BH₃⁶⁺ as a chain of two pairs: a lower bound from the local energy of a Jastrow function, built term by term from a shortlist

Two electrons move around these fixed nuclei, with positions (x, y, z) in bohr:
  1: charge 5 at (0, 0, −0.038)
  2: charge 1 at (0, 0, 0.662)
  3: charge 1 at (0, 0, 1.712)
  4: charge 1 at (0, 0, 2.412)
E is the ground-state energy. In atomic units, without the constant repulsion between the nuclei, H = −∇²/2 + V, where ∇ acts on the coordinates of both electrons, u is the distance between them, and V is 1/u plus the sum over electrons and nuclei of −(charge)/(distance). Write Δ for ∇².
A variational calculation with many Gaussians gives −26.891, a little above E (computed). The task is to prove a lower bound without a basis set.

Terms that are alike share a coefficient, and are written as sums:
  Σ is over all the nuclei
  Σ_A is over nucleus 1
  Σ_B is over nucleus 2
  Σ_C is over nucleus 3
  Σ_D is over nucleus 4
  Σ_K is over the pair (1, 2), 0.70 apart
  Σ_L is over the pair (3, 4), 0.70 apart
  Σ_M is over the pair (2, 3), 1.0 apart
Inside a sum, a is an electron's distance from the first nucleus and b from the second. So |∇a| = 1 and Δa = 2/a, and c = ∇a·∇b is the cosine of the angle between the directions to the two nuclei. Also r² = x² + y² + z². A term for one electron stands for its sum over both.
Terms for both electrons depend on u and, inside a sum, on the electrons' distances a₁ and a₂ from the nucleus, on Hylleraas's coordinates s = a₁ + a₂ and t = a₁ − a₂, and on the scalar product h of their positions measured from it. In those terms p = a₁a₂, and c is instead h/p, the cosine of the angle between the electrons. Then
  |∇s|² = 2, |∇t|² = 2, |∇u|² = 2, |∇h|² = (s² + t²)/2, ∇s·∇t = 0, ∇s·∇u = s(1 − c)/u, ∇s·∇h = sc, ∇t·∇u = t(1 + c)/u, ∇t·∇h = −tc, ∇u·∇h = −u, Δs = 2s/p, Δt = −2t/p, Δu = 4/u, Δh = 0.
They may also use g = Σ(1/(0.03 + a²)), with a subscript for the electron.

The local energy of φ = exp(−S) is
  W = Hφ/φ = V + ΔS/2 − |∇S|²/2.
For any state ψ, integration by parts gives ⟨ψ|H − W|ψ⟩ = ∫|∇ψ − ψ∇φ/φ|²/2 ≥ 0, so E ≥ inf W (Barta's inequality). Here S must be finite inside the region. It may have cusps, but no kink across a surface, which would add a delta function to W. W is concave in the coefficients of S, so optimizing them is a convex problem with one constraint for each configuration, and only a few constraints are active. Adding a multiple of f to S changes W at the rate Δf/2 − ∇S·∇f. It can raise the best bound by at most its coefficient times the sum of these rates, weighted by the active constraints' Lagrange multipliers. Limits are for ε → 0⁺. Where W diverges, the constraint is that its leading coefficient is not negative, and the rates are those of that coefficient. The rates use the printed coefficients. Multipliers and optimized values are only computed. The multipliers add up to 1, apart from those where W diverges, and negligible ones are left out. “Proved” means that W ≥ the bound was verified for all configurations by interval arithmetic on boxes, with 1/r as a coordinate far away, and with each pole bounded through its coefficient. In six dimensions that is costly, so only the last S is proved. To keep it affordable, the optimization holds the coefficient of each pole at a nucleus above 0.06, and that of 1/u above 0.15. The proved bound is rounded down, and the gaps and the final percentage come from the printed energies.

Start with S = α Σ_A(a) + β Σ_B(a) + γ Σ_C(a) + δ Σ_D(a), a product of orbitals on all the nuclei. W's poles at the nuclei must not be negative, so α ≥ 5, β ≥ 1, γ ≥ 1 and δ ≥ 1. But far away all the ∇a are parallel, so |∇S|² tends to at least 128, and the best bound is only −64. S needs each cusp only near its own nucleus.

The first new term comes from a scan of logarithms and reciprocals of sums over the nuclei, with constants sized from the charges and the variational calculation. Every candidate in turn is added, with all the coefficients roughly optimized, and one is picked by how much of the gap to the computed E it closes, with a penalty for its length. The other candidates shown are sampled afterwards, favouring those that gain, but leaving out any that beat it or nearly tie.

Round 1. About 220 candidates are tried for a term ηf, including these:
  f = ln(2 Σ_A(exp(−5a)) + Σ_B(exp(−5a)) + Σ_C(exp(−5a)) + Σ_D(exp(−5a))).
  f = ln(Σ(1/(1 + a)⁴)), for which, with m for the sum, ∇m = Σ((−4/(1 + a)⁵)∇a), Δm = Σ(20/(1 + a)⁶ − 8/(a(1 + a)⁵)) and Δf = Δm/m − |∇m|²/m².
  f = ln(2 Σ_A(exp(−6a)) + Σ_B(exp(−6a)) + Σ_C(exp(−6a)) + Σ_D(exp(−6a))).
  f = ln(Σ_A(exp(−2.5a)) + Σ_B(exp(−2.5a)) + 0.7 Σ_C(exp(−2.5a)) + Σ_D(exp(−2.5a))).
  f = ln(5 Σ_A(exp(−2.5a)) + Σ_B(exp(−2.5a)) + Σ_C(exp(−2.5a)) + Σ_D(exp(−2.5a))).
With all the coefficients optimized again:
  f | best η | bound
  ln(2 Σ_A(exp(−5a)) + Σ_B(exp(−5a)) + Σ_C(exp(−5a)) + Σ_D(exp(−5a))) | −0.32 | −29.3
  ln(Σ(1/(1 + a)⁴)) | −0.45 | −29.3
  ln(2 Σ_A(exp(−6a)) + Σ_B(exp(−6a)) + Σ_C(exp(−6a)) + Σ_D(exp(−6a))) | −0.26 | −29.7
  ln(Σ_A(exp(−2.5a)) + Σ_B(exp(−2.5a)) + 0.7 Σ_C(exp(−2.5a)) + Σ_D(exp(−2.5a))) | −0.69 | −29.3
  ln(5 Σ_A(exp(−2.5a)) + Σ_B(exp(−2.5a)) + Σ_C(exp(−2.5a)) + Σ_D(exp(−2.5a))) | −0.94 | −28.8
Keep ln(5 Σ_A(exp(−2.5a)) + Σ_B(exp(−2.5a)) + Σ_C(exp(−2.5a)) + Σ_D(exp(−2.5a))), so that S = α Σ_A(a) + β Σ_B(a) + γ Σ_C(a) + δ Σ_D(a) + η ln(5 Σ_A(exp(−2.5a)) + Σ_B(exp(−2.5a)) + Σ_C(exp(−2.5a)) + Σ_D(exp(−2.5a))).
Refined further, the optimum has η ≈ −0.9, δ ≈ 0.618, γ ≈ −0.636, β ≈ 0.0174 and α ≈ 2.89, and before rounding gives inf W ≈ −28.85 (computed), which leaves a gap of 2.0 to the computed E.
At the optimum, the active constraints are:
  (1) electron 1 at (0.14, 0, 0.17), 0.25 from nucleus 1; electron 2 at (−0.53, 0, −1.34), 1.4 from nucleus 1; u ≈ 1.7: multiplier 0.77
  (2) electron 1 at (−0.45, 0, 0.14), 0.48 from nucleus 1; electron 2 at (0.45, 0, 0.14), 0.48 from nucleus 1; u ≈ 0.90: multiplier 0.23
  (3) electron 1 at (ε, 0, −0.038), on nucleus 1; electron 2 at (0.3, 0, −2.5), 2.5 from nucleus 1; u ≈ 2.5: εW → α − 2.41η − 5 (to three digits), multiplier 5.3

Later terms often gain nothing until others are there, so a larger search, which is not shown, first makes a shortlist. From about 330 simple terms, sized in the same way, it adds many to S, picking each to reduce the mean square of W's shortfall below a goal near the computed E. It then drops the least useful of them until eight are left, and repeats the adding and dropping twice more.
The later rounds go back to the S of round 1, and only decide in what order to add these terms, and when to stop. Each optimizes roughly with every unused one, then fully with the three that look best, and keeps the best of those. Their pairs are tried too, and the best pair is kept instead if it does clearly better and none of the three gains much alone. Only then are the pairs shown, without near-ties. A few other terms are drawn at random for comparison. They are never kept, and are left out if they nearly tie with the best of the three, or beat it.

Round 2. The shortlist has eight candidates for a term ζf, and these look best:
  f = Σ_K(1/(0.02 + ab)), Δf = Σ_K(−2a/(b(0.02 + ab)²) − 2b/(a(0.02 + ab)²) − 2c/(0.02 + ab)² + 2a²/(0.02 + ab)³ + 2b²/(0.02 + ab)³ + 4abc/(0.02 + ab)³).
  f = Σ_A(a²/(0.5 + a)), Δf = Σ_A(6/(0.5 + a) − 6a/(0.5 + a)² + 2a²/(0.5 + a)³).
  f = ln(0.3 + u), Δf = 4/(u(0.3 + u)) − 2/(0.3 + u)².
Others, for comparison:
  f = Σ_B(ln(0.02 + a²)), Δf = Σ_B(6/(0.02 + a²) − 4a²/(0.02 + a²)²).
  f = ln(0.03 Σ_A(exp(−4a)) + Σ_B(exp(−4a)) + Σ_C(exp(−4a)) + Σ_D(exp(−4a))).
  f = Σ_M((a − b)²), Δf = Σ_M(12 − 4a/b − 4b/a − 4c).
  f = Σ(1/(0.2 + s)), Δf = Σ(4/(0.2 + s)³ − 2s/(p(0.2 + s)²)).
With all the coefficients optimized again:
  f | rates at (1), (2), (3) | weighted sum | best ζ | bound
  Σ_K(1/(0.02 + ab)) | 42, 71, −1700 | −9000 | −0.000036 | −28.57
  Σ_A(a²/(0.5 + a)) | −3.9, −3.7, 0 | −3.9 | −0.27 | −28.34
  ln(0.3 + u) | −4.7, −6.6, 0 | −5.1 | −0.10 | −28.61
  Σ_B(ln(0.02 + a²)) | 10, −5.9, 0 | 6.3 | 0.087 | −28.61
  ln(0.03 Σ_A(exp(−4a)) + Σ_B(exp(−4a)) + Σ_C(exp(−4a)) + Σ_D(exp(−4a))) | 2.3, 5.5, −1.3 | −3.9 | −0.038 | −28.77
  Σ_M((a − b)²) | −1.52, 5.06, 0 | −0.0066 | no gain (meaning under about 1% of what is left to gain)
  Σ(1/(0.2 + s)) | 1.9, 6.1, −0.14 | 2.1 | no gain
Keep Σ_A(a²/(0.5 + a)), so that S = α Σ_A(a) + β Σ_B(a) + γ Σ_C(a) + δ Σ_D(a) + η ln(5 Σ_A(exp(−2.5a)) + Σ_B(exp(−2.5a)) + Σ_C(exp(−2.5a)) + Σ_D(exp(−2.5a))) + ζ Σ_A(a²/(0.5 + a)).
Refined further, the optimum has ζ ≈ −0.259, η ≈ −0.886, δ ≈ 0.322, γ ≈ −0.228, β ≈ −0.074 and α ≈ 2.94, and before rounding gives inf W ≈ −28.34 (computed), which leaves a gap of 1.4.
At the optimum, the active constraints are:
  (1) electron 1 at (−0.112, 0.001, −0.087), 0.12 from nucleus 1; electron 2 at (0.441, 0, 0.212), 0.51 from nucleus 1; u ≈ 0.63: multiplier 0.68
  (2) electron 1 at (0, 0, 0.1), 0.14 from nucleus 1; electron 2 at (0, 0, −0.75), 0.71 from nucleus 1; u ≈ 0.85: multiplier 0.32
  (3) electron 1 at (ε, 0, 0.662), on nucleus 2; electron 2 at (0.02, 0, −0.51), 0.47 from nucleus 1; u ≈ 1.2: εW → β − 1.28η − 1 (to three digits), multiplier 0.15

Round 3. The shortlist has seven candidates for a term κf, and these look best:
  f = ln(0.3 + u).
  f = Σ_A(t²/(0.5 + s + u)), Δf = Σ_A(4/(0.5 + s + u) − 4t²/(p(0.5 + s + u)) − 4t²(2 + c)/(u(0.5 + s + u)²) − 2st²/(p(0.5 + s + u)²) + 4st²(1 − c)/(u(0.5 + s + u)³) + 8t²/(0.5 + s + u)³).
  f = u/(0.3 + u), Δf = 4/(u(0.3 + u)) − 8/(0.3 + u)² + 4u/(0.3 + u)³.
Others, for comparison:
  f = Σ_A(u²/(0.5 + s)), Δf = Σ_A(12/(0.5 + s) − 4s(1 − c)/(0.5 + s)² − 2su²/(p(0.5 + s)²) + 4u²/(0.5 + s)³).
  f = Σ_K(1/(0.2 + ab)), Δf = Σ_K(−2a/(b(0.2 + ab)²) − 2b/(a(0.2 + ab)²) − 2c/(0.2 + ab)² + 2a²/(0.2 + ab)³ + 2b²/(0.2 + ab)³ + 4abc/(0.2 + ab)³).
  f = Σ_A(1/((0.3 + a₁²)(0.3 + a₂²))).
  f = ln(Σ_A(exp(−6a)) + Σ_B(exp(−6a)) + Σ_C(exp(−6a)) + 10 Σ_D(exp(−6a))).
With all the coefficients optimized again:
  f | rates at (1), (2), (3) | weighted sum | best κ | bound
  ln(0.3 + u) | −8.1, −7.1, 0 | −7.8 | −0.075 | −27.94
  Σ_A(t²/(0.5 + s + u)) | −0.91, −1.4, 0 | −1.1 | −0.037 | −28.31
  u/(0.3 + u) | −3.0, −2.1, 0 | −2.7 | −0.13 | −28.00
  Σ_A(u²/(0.5 + s)) | −7.0, −8.6, 0 | −7.5 | −0.046 | −28.13
  Σ_K(1/(0.2 + ab)) | 6.2, −1.2, −18 | 1.1 | no gain
  Σ_A(1/((0.3 + a₁²)(0.3 + a₂²))) | 7.7, 14, 0 | 9.7 | 0.0079 | −28.29
  ln(Σ_A(exp(−6a)) + Σ_B(exp(−6a)) + Σ_C(exp(−6a)) + 10 Σ_D(exp(−6a))) | −1.5, 9.4, −5.9 | 1.1 | 0.019 | −28.32
Keep ln(0.3 + u), so that S = α Σ_A(a) + β Σ_B(a) + γ Σ_C(a) + δ Σ_D(a) + η ln(5 Σ_A(exp(−2.5a)) + Σ_B(exp(−2.5a)) + Σ_C(exp(−2.5a)) + Σ_D(exp(−2.5a))) + ζ Σ_A(a²/(0.5 + a)) + κ ln(0.3 + u).
Refined further, the optimum has κ ≈ −0.0732, ζ ≈ −0.499, η ≈ −0.874, δ ≈ 0.42, γ ≈ −0.333, β ≈ −0.0586 and α ≈ 3.09, and before rounding gives inf W ≈ −27.94 (computed), which leaves a gap of 1.0.
At the optimum, the active constraints are:
  (1) electron 1 at (0.1, 0, 0.02), 0.12 from nucleus 1; electron 2 at (0.59, 0, 0.26), 0.66 from nucleus 1; u ≈ 0.55: multiplier 0.51
  (2) electron 1 at (−0.07, 0, −0.22), 0.19 from nucleus 1; electron 2 at (0.12, 0, 0.23), 0.29 from nucleus 1; u ≈ 0.49: multiplier 0.27
  (3) electron 1 at (0, 0, −0.15), 0.11 from nucleus 1; electron 2 at (0, 0, −0.93), 0.89 from nucleus 1; u ≈ 0.78: multiplier 0.21
  (4) electron 1 at (0, 0, 0.09), 0.13 from nucleus 1; electron 2 at (0, 0, 0.81), 0.15 from nucleus 2; u ≈ 0.72: multiplier 0.01

Round 4. The shortlist has six candidates for a term νf, and these look best:
  f = Σ_A(t²/(0.5 + u)²), Δf = Σ_A(4/(0.5 + u)² − 4t²/(p(0.5 + u)²) − 8t²(2 + c)/(u(0.5 + u)³) + 12t²/(0.5 + u)⁴).
  f = Σ_A(ln(0.2 + a²)), Δf = Σ_A(6/(0.2 + a²) − 4a²/(0.2 + a²)²).
  f = Σ_A(t²/(0.5 + s + u)).
Others, for comparison:
  f = Σ(u²/(0.5 + s)), Δf = Σ(12/(0.5 + s) − 4s(1 − c)/(0.5 + s)² − 2su²/(p(0.5 + s)²) + 4u²/(0.5 + s)³).
  f = Σ_B(h/(1 + s)), Δf = Σ_B(−2hs/(p(1 + s)²) − 2sc/(1 + s)² + 4h/(1 + s)³).
One term drawn for comparison is left out, because its weighted sum of rates is unreliable.
With all the coefficients optimized again:
  f | rates at (1), (2), (3), (4) | weighted sum | best ν | bound
  Σ_A(t²/(0.5 + u)²) | −9.3, 2.0, −9.2, −8.2 | −6.2 | −0.094 | −27.48
  Σ_A(ln(0.2 + a²)) | 1.3, 2.6, 0.88, 1.2 | 1.6 | 0.099 | −27.87
  Σ_A(t²/(0.5 + s + u)) | −3.8, 1.3, −4.9, −3.8 | −2.7 | −0.28 | −27.53
  Σ(u²/(0.5 + s)) | 11, −7.6, 10, 9.1 | 5.7 | 0.010 | −27.89
  Σ_B(h/(1 + s)) | −0.64, 0.46, −2.8, 1.5 | −0.78 | −0.10 | −27.88
Keep Σ_A(t²/(0.5 + u)²), so that S = α Σ_A(a) + β Σ_B(a) + γ Σ_C(a) + δ Σ_D(a) + η ln(5 Σ_A(exp(−2.5a)) + Σ_B(exp(−2.5a)) + Σ_C(exp(−2.5a)) + Σ_D(exp(−2.5a))) + ζ Σ_A(a²/(0.5 + a)) + κ ln(0.3 + u) + ν Σ_A(t²/(0.5 + u)²).
Refined further, the optimum has ν ≈ −0.0944, κ ≈ −0.128, ζ ≈ −0.401, η ≈ −0.885, δ ≈ 0.0177, γ ≈ 0.0853, β ≈ −0.0717 and α ≈ 2.96, and before rounding gives inf W ≈ −27.48 (computed), which leaves a gap of 0.59.
At the optimum, the active constraints are:
  (1) electron 1 at (0.156, 0.001, 0.007), 0.16 from nucleus 1; electron 2 at (−0.285, 0, 0.204), 0.37 from nucleus 1; u ≈ 0.48: multiplier 0.55
  (2) electron 1 at (0, 0, −0.14), 0.10 from nucleus 1; electron 2 at (0, 0, 5.1), 2.7 from nucleus 4; u ≈ 5.2: multiplier 0.23
  (3) electron 1 at (0.11, 0, −0.1), 0.13 from nucleus 1; electron 2 at (0.39, 0, 0.25), 0.48 from nucleus 1; u ≈ 0.45: multiplier 0.18
  (4) electron 1 at (−0.06, 0.1, 0.03), 0.13 from nucleus 1; electron 2 at (1.47, 0, 0.14), 1.5 from nucleus 1; u ≈ 1.5: multiplier 0.04
  (5) electron 1 at (0.06, 0, −0.1), 0.086 from nucleus 1; electron 2 at (0.06 + 0.3ε, −0.7ε, −0.1 − 0.6ε), 0.086 from nucleus 1; u → 0: εW → 6.88κ + 1.03 (to three digits), multiplier 0.6
  (6) electron 1 at (ε, 0, 0.662), on nucleus 2; electron 2 at (0.35, 0, 0.03), 0.36 from nucleus 1; u ≈ 0.72: εW → β − 1.28η − 1 (to three digits), multiplier 0.05

Round 5. The shortlist has five candidates for a term τf, and these look best:
  f = Σ_A(t²/(0.5 + s + u)).
  f = u/(0.3 + u).
  f = Σ_A(ln(0.2 + a²)).
Others, for comparison:
  f = ln(Σ_A(exp(−10a)) + Σ_B(exp(−10a)) + 30 Σ_C(exp(−10a)) + Σ_D(exp(−10a))).
  f = Σ_B(ln(0.05 + a²)), Δf = Σ_B(6/(0.05 + a²) − 4a²/(0.05 + a²)²).
With all the coefficients optimized again:
  f | rates at (1), (2), (3), (4), (5), (6) | weighted sum | best τ | bound
  Σ_A(t²/(0.5 + s + u)) | 0.60, −6.2, −1.3, −3.1, 0, 0 | −1.5 | −0.065 | −27.42
  u/(0.3 + u) | −3.1, −0.096, −0.75, −0.59, 6.9, 0 | 2.3 | 0.033 | −27.44
  Σ_A(ln(0.2 + a²)) | 2.2, 7.0, 2.1, 1.7, 0, 0 | 3.3 | 0.071 | −27.41
  ln(Σ_A(exp(−10a)) + Σ_B(exp(−10a)) + 30 Σ_C(exp(−10a)) + Σ_D(exp(−10a))) | 13, −2.8, 3.5, 17, 0, −10 | 7.3 | 0.0054 | −27.46
  Σ_B(ln(0.05 + a²)) | 7.86, −12.3, −4.97, 1.92, 0, 0 | 0.68 | no gain
Keep Σ_A(ln(0.2 + a²)), so that S = α Σ_A(a) + β Σ_B(a) + γ Σ_C(a) + δ Σ_D(a) + η ln(5 Σ_A(exp(−2.5a)) + Σ_B(exp(−2.5a)) + Σ_C(exp(−2.5a)) + Σ_D(exp(−2.5a))) + ζ Σ_A(a²/(0.5 + a)) + κ ln(0.3 + u) + ν Σ_A(t²/(0.5 + u)²) + τ Σ_A(ln(0.2 + a²)).
Refined further, the optimum has τ ≈ 0.0628, ν ≈ −0.0951, κ ≈ −0.128, ζ ≈ −0.481, η ≈ −0.917, δ ≈ 0.113, γ ≈ 0.0338, β ≈ −0.113 and α ≈ 2.85, and before rounding gives inf W ≈ −27.41 (computed), which leaves a gap of 0.52.
At the optimum, the active constraints are:
  (1) electron 1 at (0.051, 0.001, −0.166), 0.14 from nucleus 1; electron 2 at (0.442, 0, 0.196), 0.50 from nucleus 1; u ≈ 0.53: multiplier 0.53
  (2) electron 1 at (−0.11, 0, 0.11), 0.18 from nucleus 1; electron 2 at (0.46, 0, 0.13), 0.49 from nucleus 1; u ≈ 0.57: multiplier 0.31
  (3) electron 1 at (−0.01, 0, −0.31), 0.27 from nucleus 1; electron 2 at (0.02, 0, 0.24), 0.28 from nucleus 1; u ≈ 0.55: multiplier 0.16
  (4) electron 1 at (ε, 0, −0.038), on nucleus 1; electron 2 at (0.6/ε, 0, 0.8/ε), far away: εW → α − 2.41η − 5 (to three digits), multiplier 0.92
  (5) electron 1 at (0.06, 0, −0.07), 0.068 from nucleus 1; electron 2 at (0.06 + 0.8ε, −0.2ε, 0.6ε − 0.07), 0.068 from nucleus 1; u → 0: εW → 6.54κ + 0.981 (to three digits), multiplier 0.77
  (6) electron 1 at (ε, 0, 0.662), on nucleus 2; electron 2 at (0.35, 0, 0.03), 0.36 from nucleus 1; u ≈ 0.72: εW → β − 1.28η − 1 (to three digits), multiplier 0.041

Round 6. The shortlist has four candidates for a term ξf, and these look best:
  f = u/(0.3 + u).
  f = ln(1.5 Σ_A(exp(−6a)) + Σ_B(exp(−6a)) + Σ_C(exp(−6a)) + Σ_D(exp(−6a))).
  f = Σ_K(1/(0.02 + ab)).
Others, for comparison:
  f = Σ(u²/(1 + s + u)²), Δf = Σ(12/(1 + s + u)² − 8s(1 − c)/(1 + s + u)³ − 24u/(1 + s + u)³ − 4su²/(p(1 + s + u)³) + 12su(1 − c)/(1 + s + u)⁴ + 24u²/(1 + s + u)⁴).
  f = ln(Σ_A(exp(−6a)) + 2 Σ_B(exp(−6a)) + Σ_C(exp(−6a)) + Σ_D(exp(−6a))).
  f = ln(0.03 Σ_A(exp(−10a)) + Σ_B(exp(−10a)) + Σ_C(exp(−10a)) + Σ_D(exp(−10a))).
  f = Σ_A(u²/(0.2 + s)), Δf = Σ_A(12/(0.2 + s) − 4s(1 − c)/(0.2 + s)² − 2su²/(p(0.2 + s)²) + 4u²/(0.2 + s)³).
With all the coefficients optimized again:
  f | rates at (1), (2), (3), (4), (5), (6) | weighted sum | best ξ | bound
  u/(0.3 + u) | −2.0, −2.3, −3.2, 0, 6.5, 0 | 2.7 | 0.036 | −27.35
  ln(1.5 Σ_A(exp(−6a)) + Σ_B(exp(−6a)) + Σ_C(exp(−6a)) + Σ_D(exp(−6a))) | 3.1, 13, 14, −5.9, 0, −5.9 | 2.2 | 0.028 | −27.36
  Σ_K(1/(0.02 + ab)) | 290, 100, 61, −1700, 0, −1700 | −1400 | −0.000041 | −27.36
  Σ(u²/(1 + s + u)²) | −0.47, −1.2, −1.8, 0, 0, −0.071 | −0.91 | −0.060 | −27.38
  ln(Σ_A(exp(−6a)) + 2 Σ_B(exp(−6a)) + Σ_C(exp(−6a)) + Σ_D(exp(−6a))) | 2.4, 15, 9.5, −5.8, 0, −5.9 | 1.9 | 0.015 | −27.40
  ln(0.03 Σ_A(exp(−10a)) + Σ_B(exp(−10a)) + Σ_C(exp(−10a)) + Σ_D(exp(−10a))) | −10, 34, −25, −9.7, 0, −10 | −8.1 | −0.0014 | −27.41
  Σ_A(u²/(0.2 + s)) | −1.3, −2.9, −6.8, −1.0, 0, 0 | −3.6 | −0.012 | −27.39
Keep u/(0.3 + u), so that S = α Σ_A(a) + β Σ_B(a) + γ Σ_C(a) + δ Σ_D(a) + η ln(5 Σ_A(exp(−2.5a)) + Σ_B(exp(−2.5a)) + Σ_C(exp(−2.5a)) + Σ_D(exp(−2.5a))) + ζ Σ_A(a²/(0.5 + a)) + κ ln(0.3 + u) + ν Σ_A(t²/(0.5 + u)²) + τ Σ_A(ln(0.2 + a²)) + ξu/(0.3 + u).
Refined further, the optimum has ξ ≈ 0.0361, τ ≈ 0.0564, ν ≈ −0.125, κ ≈ −0.164, ζ ≈ −0.416, η ≈ −0.939, δ ≈ 0.0959, γ ≈ 0.0829, β ≈ −0.141 and α ≈ 2.8, and before rounding gives inf W ≈ −27.35 (computed), which leaves a gap of 0.46.
At the optimum, the active constraints with the largest multipliers, apart from those where W diverges, are:
  (1) electron 1 at (0.157, 0.001, −0.094), 0.17 from nucleus 1; electron 2 at (0.25, 0, 0.254), 0.38 from nucleus 1; u ≈ 0.36: multiplier 0.54
  (2) electron 1 at (0.08, 0, −0.18), 0.16 from nucleus 1; electron 2 at (0.5, 0, 0.11), 0.52 from nucleus 1; u ≈ 0.51: multiplier 0.34
  (3) electron 1 at (0, 0, 0.17), 0.21 from nucleus 1; electron 2 at (0.53, 0, 0), 0.53 from nucleus 1; u ≈ 0.56: multiplier 0.11
  (4) electron 1 at (0, 0, 0.23), 0.27 from nucleus 1; electron 2 at (0, 0, −0.37), 0.33 from nucleus 1; u ≈ 0.60: multiplier 0.01

Round 7. The shortlist has three candidates for a term θf:
  f = Σ_A(t²/(0.5 + s + u)).
  f = ln(1.5 Σ_A(exp(−6a)) + Σ_B(exp(−6a)) + Σ_C(exp(−6a)) + Σ_D(exp(−6a))).
  f = Σ_K(1/(0.02 + ab)).
Others, for comparison:
  f = Σ_A(u/(0.2 + s)²), Δf = Σ_A(4/(u(0.2 + s)²) − 4s(1 − c)/(u(0.2 + s)³) − 4su/(p(0.2 + s)³) + 12u/(0.2 + s)⁴).
  f = Σ_B(u²/(0.2 + s)³), Δf = Σ_B(12/(0.2 + s)³ − 12s(1 − c)/(0.2 + s)⁴ − 6su²/(p(0.2 + s)⁴) + 24u²/(0.2 + s)⁵).
With all the coefficients optimized again:
  f | best θ | bound
  Σ_A(t²/(0.5 + s + u)) | no gain
  ln(1.5 Σ_A(exp(−6a)) + Σ_B(exp(−6a)) + Σ_C(exp(−6a)) + Σ_D(exp(−6a))) | 0.033 | −27.30
  Σ_K(1/(0.02 + ab)) | −0.00015 | −27.26
  Σ_A(u/(0.2 + s)²) | 0.0065 | −27.32
  Σ_B(u²/(0.2 + s)³) | no gain
Keep Σ_K(1/(0.02 + ab)), so that S = α Σ_A(a) + β Σ_B(a) + γ Σ_C(a) + δ Σ_D(a) + η ln(5 Σ_A(exp(−2.5a)) + Σ_B(exp(−2.5a)) + Σ_C(exp(−2.5a)) + Σ_D(exp(−2.5a))) + ζ Σ_A(a²/(0.5 + a)) + κ ln(0.3 + u) + ν Σ_A(t²/(0.5 + u)²) + τ Σ_A(ln(0.2 + a²)) + ξu/(0.3 + u) + θ Σ_K(1/(0.02 + ab)).
Refined further, the optimum has θ ≈ −0.00015, ξ ≈ 0.0652, τ ≈ 0.144, ν ≈ −0.156, κ ≈ −0.182, ζ ≈ −0.546, η ≈ −0.887, δ ≈ −0.263, γ ≈ 0.467, β ≈ −0.161 and α ≈ 2.81, and before rounding gives inf W ≈ −27.26 (computed), which leaves a gap of 0.37.

Round 8. The shortlist has two candidates for a term ωf:
  f = Σ_A(t²/(0.5 + s + u)).
  f = ln(1.5 Σ_A(exp(−6a)) + Σ_B(exp(−6a)) + Σ_C(exp(−6a)) + Σ_D(exp(−6a))).
Others, for comparison:
  f = Σ_L(a/(a + b)), Δf = Σ_L(2/(a(a + b)) − 2(2 + c)/(a + b)² − 2a/(b(a + b)²) + 4a(1 + c)/(a + b)³).
  f = Σ_C(√(0.2 + a²)), Δf = Σ_C(3/√(0.2 + a²) − a²/((0.2 + a²)√(0.2 + a²))).
  f = ln(30 Σ_A(exp(−4a)) + Σ_B(exp(−4a)) + Σ_C(exp(−4a)) + Σ_D(exp(−4a))).
  f = (g₁ + g₂)/(0.3 + u).
With all the coefficients optimized again:
  f | best ω | bound
  Σ_A(t²/(0.5 + s + u)) | −0.058 | −27.22
  ln(1.5 Σ_A(exp(−6a)) + Σ_B(exp(−6a)) + Σ_C(exp(−6a)) + Σ_D(exp(−6a))) | 0.037 | −27.21
  Σ_L(a/(a + b)) | no gain
  Σ_C(√(0.2 + a²)) | 1.7 | −27.25
  ln(30 Σ_A(exp(−4a)) + Σ_B(exp(−4a)) + Σ_C(exp(−4a)) + Σ_D(exp(−4a))) | 0.086 | −27.25
  (g₁ + g₂)/(0.3 + u) | no gain
Keep ln(1.5 Σ_A(exp(−6a)) + Σ_B(exp(−6a)) + Σ_C(exp(−6a)) + Σ_D(exp(−6a))), so that S = α Σ_A(a) + β Σ_B(a) + γ Σ_C(a) + δ Σ_D(a) + η ln(5 Σ_A(exp(−2.5a)) + Σ_B(exp(−2.5a)) + Σ_C(exp(−2.5a)) + Σ_D(exp(−2.5a))) + ζ Σ_A(a²/(0.5 + a)) + κ ln(0.3 + u) + ν Σ_A(t²/(0.5 + u)²) + τ Σ_A(ln(0.2 + a²)) + ξu/(0.3 + u) + θ Σ_K(1/(0.02 + ab)) + ω ln(1.5 Σ_A(exp(−6a)) + Σ_B(exp(−6a)) + Σ_C(exp(−6a)) + Σ_D(exp(−6a))).
Refined further, the optimum has ω ≈ 0.0369, θ ≈ −0.000167, ξ ≈ 0.0617, τ ≈ 0.146, ν ≈ −0.154, κ ≈ −0.18, ζ ≈ −0.533, η ≈ −1.16, δ ≈ 0.39, γ ≈ −0.257, β ≈ −0.119 and α ≈ 2.38, and before rounding gives inf W ≈ −27.21 (computed), which leaves a gap of 0.32.

Round 9. The shortlist has one candidate for a term σf:
  f = Σ_A(t²/(0.5 + s + u)).
Others, for comparison:
  f = Σ_D(1/(0.2 + a²)), Δf = Σ_D(8a²/(0.2 + a²)³ − 6/(0.2 + a²)²).
  f = ln(Σ_A(exp(−6a)) + 30 Σ_B(exp(−6a)) + Σ_C(exp(−6a)) + Σ_D(exp(−6a))).
With all the coefficients optimized again:
  f | best σ | bound
  Σ_A(t²/(0.5 + s + u)) | −0.053 | −27.176
  Σ_D(1/(0.2 + a²)) | 0.22 | −27.203
  ln(Σ_A(exp(−6a)) + 30 Σ_B(exp(−6a)) + Σ_C(exp(−6a)) + Σ_D(exp(−6a))) | −0.0077 | −27.183
Keep Σ_A(t²/(0.5 + s + u)), so that S = α Σ_A(a) + β Σ_B(a) + γ Σ_C(a) + δ Σ_D(a) + η ln(5 Σ_A(exp(−2.5a)) + Σ_B(exp(−2.5a)) + Σ_C(exp(−2.5a)) + Σ_D(exp(−2.5a))) + ζ Σ_A(a²/(0.5 + a)) + κ ln(0.3 + u) + ν Σ_A(t²/(0.5 + u)²) + τ Σ_A(ln(0.2 + a²)) + ξu/(0.3 + u) + θ Σ_K(1/(0.02 + ab)) + ω ln(1.5 Σ_A(exp(−6a)) + Σ_B(exp(−6a)) + Σ_C(exp(−6a)) + Σ_D(exp(−6a))) + σ Σ_A(t²/(0.5 + s + u)).
Refined further, the optimum has σ ≈ −0.0529, ω ≈ 0.0306, θ ≈ −0.0000961, ξ ≈ 0.0689, τ ≈ 0.0739, ν ≈ −0.136, κ ≈ −0.178, ζ ≈ −0.257, η ≈ −1.09, δ ≈ 0.342, γ ≈ −0.213, β ≈ −0.109 and α ≈ 2.47, and before rounding gives inf W ≈ −27.176 (computed), which leaves a gap of 0.29.

With the coefficients rounded one at a time, optimizing the rest again, and with room left for the interval arithmetic,
  S = 2.45 Σ_A(a) − 0.12 Σ_B(a) − 0.16 Σ_C(a) + 0.3 Σ_D(a) − 1.1 ln(5 Σ_A(exp(−2.5a)) + Σ_B(exp(−2.5a)) + Σ_C(exp(−2.5a)) + Σ_D(exp(−2.5a))) − 0.28 Σ_A(a²/(0.5 + a)) − 0.18 ln(0.3 + u) − 0.14 Σ_A(t²/(0.5 + u)²) + 0.08 Σ_A(ln(0.2 + a²)) + 0.07u/(0.3 + u) − 0.0001 Σ_K(1/(0.02 + ab)) + 0.03 ln(1.5 Σ_A(exp(−6a)) + Σ_B(exp(−6a)) + Σ_C(exp(−6a)) + Σ_D(exp(−6a))) − 0.05 Σ_A(t²/(0.5 + s + u))
is proved to give E ≥ −27.28. Less room was tried first, but a trial run of the proof failed or looked too costly. Without the electrons' repulsion the energy would be −29.86 (computed), so the bound recovers about 87% of what the repulsion adds.